Spin conditions in density-matrix bounds: the cyclopropenyl radical (C₃H₃) with C1–H1 and C3–H3 at 1.6 Å, (7e, 7o)

The model geometry is Cs, with these bond lengths in Å: C1–C2, C2–C3 1.46; C1–C3 1.32; C1–H1, C3–H3 1.08; C2–H2 1.09. Angles: H2–C2–C1 129°, H1–C1–C2 148°. Dihedrals: C3–C2–C1–H1 178°, H2–C2–C1–C3 about 114°. From there C1–H1 and C3–H3 are set to 1.6 Å, the pieces moving rigidly. H is the Coulomb Hamiltonian of 7 electrons in the 7 natural orbitals of a ²A′ CASSCF/def2-SVP solution, with 7 inner orbitals (5 a′, 2 a″) kept full. This finite model is defined by its integrals in double precision, and its lower bounds say nothing about the continuum.

Orbitals (Cs labels; main atomic weights):
1 (a′): mixed; C1/C3 2p 81%, C2 2p 13%
2 (a′): σ(C1–H1, C3–H3); C1/C3 2p 40%, H1/H3 1s 40%
3 (a″): σ(C1–H1, C3–H3); H1/H3 1s 48%, C1/C3 2p 34%
4 (a′): on C2; C2 2p 69%, C1/C3 2p 14%
5 (a′): σ*(C1–H1, C3–H3); H1/H3 1s 56%, C1/C3 2p 24%
6 (a″): mixed; C1/C3 2p 99%
7 (a″): σ*(C1–H1, C3–H3); H1/H3 1s 50%, C1/C3 2p 29%

The determinant Φ with occupations |2221000⟩ and unpaired spins up lies at −114.9248 hartree. E is H's lowest doublet eigenvalue, in millihartree (mEh) from there, and −E will be called the correlation energy. How much does each way of imposing the spin tighten the lower bound, and can the bounds order the doublet and the quartet of this H?

Energy bounds are rounded outwards (lower ones down, upper ones up). The gaps and percentages that follow come from the printed numbers.

⟨H⟩ is linear in the one- and two-electron density matrices (the moments), so its minimum under conditions that every state obeys is a lower bound, here certified in interval arithmetic. The minimizing moments are called the optimum. With annihilators a, occupations n = a†a and their total N, ⟨B†B⟩ ≥ 0 for any linear combination B of monomials aa (D), a†a† (Q) or a†a (G). For aaa (T1) or a†aa (T2), the three-electron terms cancel in ⟨B†B + BB†⟩ ≥ 0. T2′ is ⟨B†B + CC†⟩ ≥ 0, where C is of type a†aa and B adds single annihilators to it.

Full CI (392 ²A′ functions) gives a state Ψ with the leading weights |2221000⟩ 0.882, |2111101⟩ 0.030, |0221020⟩ 0.019, |2201200⟩ 0.0094, |2201002⟩ 0.0086, |2021200⟩ 0.0082 and occupations 1.928, 1.921, 1.917, 0.991, 0.084, 0.082, 0.076. Ψ proves E ≤ −101.723 and is numerically exact, so a lower bound's gap to that is its own slack. The lowest quartet (⁴A″, led by |1221010⟩ 0.587, |2211100⟩ 0.141) is at most 114.722 and the lowest sextet (⁶A′, led by |1211110⟩ 0.415, |1121011⟩ 0.353) is at most 346.0.

With only ⟨X(N − 7)⟩ = 0, for X = 1 or a†a, every spin is admitted. ⟨X(S_z − 1/2)⟩ = 0 admits every S ≥ 1/2. ⟨S²⟩ = 3/4 can also be put on spin-averaged moments. One can also fix ⟨S²⟩ together with any S_z of the doublet. In the top component, S_z = 1/2, which is Ψ's and has 4 ↑ and 3 ↓ electrons, ⟨S₋S₊⟩ = 3/4 − 1/2×3/2 = 0, so ⟨XS₊⟩ = 0 as well.

Lower bounds on E, with gaps over the correlation energy (– was not run):
imposed | moments | DQG | DQG+T1 | DQG+T1+T2′ | seconds | ⟨S²⟩ at DQG
no spin | 353 | −115.88 (14%) | −105.02 (3.2%) | −102.299 (0.57%) | 0.08/0.2/1.3 | 0.61
S², averaged | 353 | −115.65 (14%) | −104.78 (3.0%) | −102.279 (0.55%) | 0.07/0.2/1.4 | 0.75
S_z = 1/2 alone | 903 | −109.68 (7.8%) | −103.558 (1.8%) | – | 0.4/0.9 | 0.75
S², S_z = 1/2, S₊ | 903 | −109.52 (7.7%) | −103.387 (1.6%) | −102.006 (0.28%) | 0.4/0.9/6.7 | 0.75

The top component closes 44% of the averaged DQG gap.

Even in the top component, the DQG optimum violates T1, for example on orbitals 2, 3 [σ(C1–H1, C3–H3)], 5 [σ*(C1–H1, C3–H3)], 6 [mixed] and 7 [σ*(C1–H1, C3–H3)]. Take B₁ = a₇↑a₆↑a₃↓ and B₂ = a₆↑a₅↑a₂↓ (braces are anticommutators).
rounded mean of | Ψ | DQG
{B₁†, B₁} = n₃↓n₆↑n₇↑ + (1−n₃↓)(1−n₆↑)(1−n₇↑) = 1 − n₃↓ − n₆↑ − n₇↑ + n₃↓n₆↑ + n₃↓n₇↑ + n₆↑n₇↑ | 0.0214 | 0.0216
{B₂†, B₂} = n₂↓n₅↑n₆↑ + (1−n₂↓)(1−n₅↑)(1−n₆↑) | 0.0160 | 0.0078
{B₁†, B₂} = −[n₆↑ + (1−n₆↑)]a†₃↓a†₇↑a₅↑a₂↓ = −a†₃↓a†₇↑a₅↑a₂↓ | 0.0181 | 0.0163
In the last column the cross term's size exceeds the Cauchy–Schwarz limit √(0.0216×0.0078) = 0.0130. For B = B₁ − 2B₂, ⟨B†B + BB†⟩ = 0.0216 + 4×0.0078 − 4×0.0163 = −0.0124, against 0.0130 in Ψ. Alone, this 2×2 block gives E ≥ −109.49, closing 0.4% of the gap.

There too, the DQG optimum violates T2, for example on orbitals 1 [mixed], 3 [σ(C1–H1, C3–H3)], 5 [σ*(C1–H1, C3–H3)] and 6 [mixed]. Take B₁ = a†₅↑a₆↓a₃↓ and B₂ = a†₆↑a₆↓a₁↓.
rounded mean of | Ψ | DQG
{B₁†, B₁} = n₃↓(1−n₅↑)n₆↓ + (1−n₃↓)n₅↑(1−n₆↓) = n₅↑ − n₃↓n₅↑ + n₃↓n₆↓ − n₅↑n₆↓ | 0.0554 | 0.0530
{B₂†, B₂} = n₁↓(1−n₆↑)n₆↓ + (1−n₁↓)n₆↑(1−n₆↓) | 0.0063 | 0.0027
{B₁†, B₂} = −[n₆↓ + (1−n₆↓)]a†₃↓a†₆↑a₅↑a₁↓ = −a†₃↓a†₆↑a₅↑a₁↓ | −0.0129 | −0.0181
In the last column the cross term's size exceeds the Cauchy–Schwarz limit √(0.0530×0.0027) = 0.0120. For B = B₁ + 3B₂, ⟨B†B + BB†⟩ = 0.0530 + 9×0.0027 − 6×0.0181 = −0.0313, against 0.0347 in Ψ. Alone, this 2×2 block gives E ≥ −109.48, closing 0.5% of the gap.

With averaged moments, the DQG optimum violates T1, for example on orbitals 1 [mixed], 4 [on C2] and 6 [mixed]. For B = a₆↓a₄↑a₁↑, {B†, B} = n₁↑n₄↑n₆↓ + (1−n₁↑)(1−n₄↑)(1−n₆↓) = 1 − n₁↑ − n₄↑ − n₆↓ + n₁↑n₄↑ + n₁↑n₆↓ + n₄↑n₆↓ has the mean 0.006 in the averaged Ψ, but −0.014 in that optimum.

The quartet is bounded with averaged moments and ⟨S²⟩ = 15/4. With the top component's bounds and the two trial energies, that encloses its height above the doublet.
conditions | quartet ≥ | at least | at most
DQG | −9.4 | −9.4 − (−101.723) = 92.323 | 114.722 − (−109.52) = 224.242
DQG+T1 | 29.8 | 29.8 − (−101.723) = 131.523 | 114.722 − (−103.387) = 218.109
DQG+T1+T2′ | 32.1 | 32.1 − (−101.723) = 133.823 | 114.722 − (−102.006) = 216.728
DQG proves that the doublet is the lower of the two in these orbitals, and the last rung pins the splitting to a width of 82.905, or 38% of the trial energies' difference.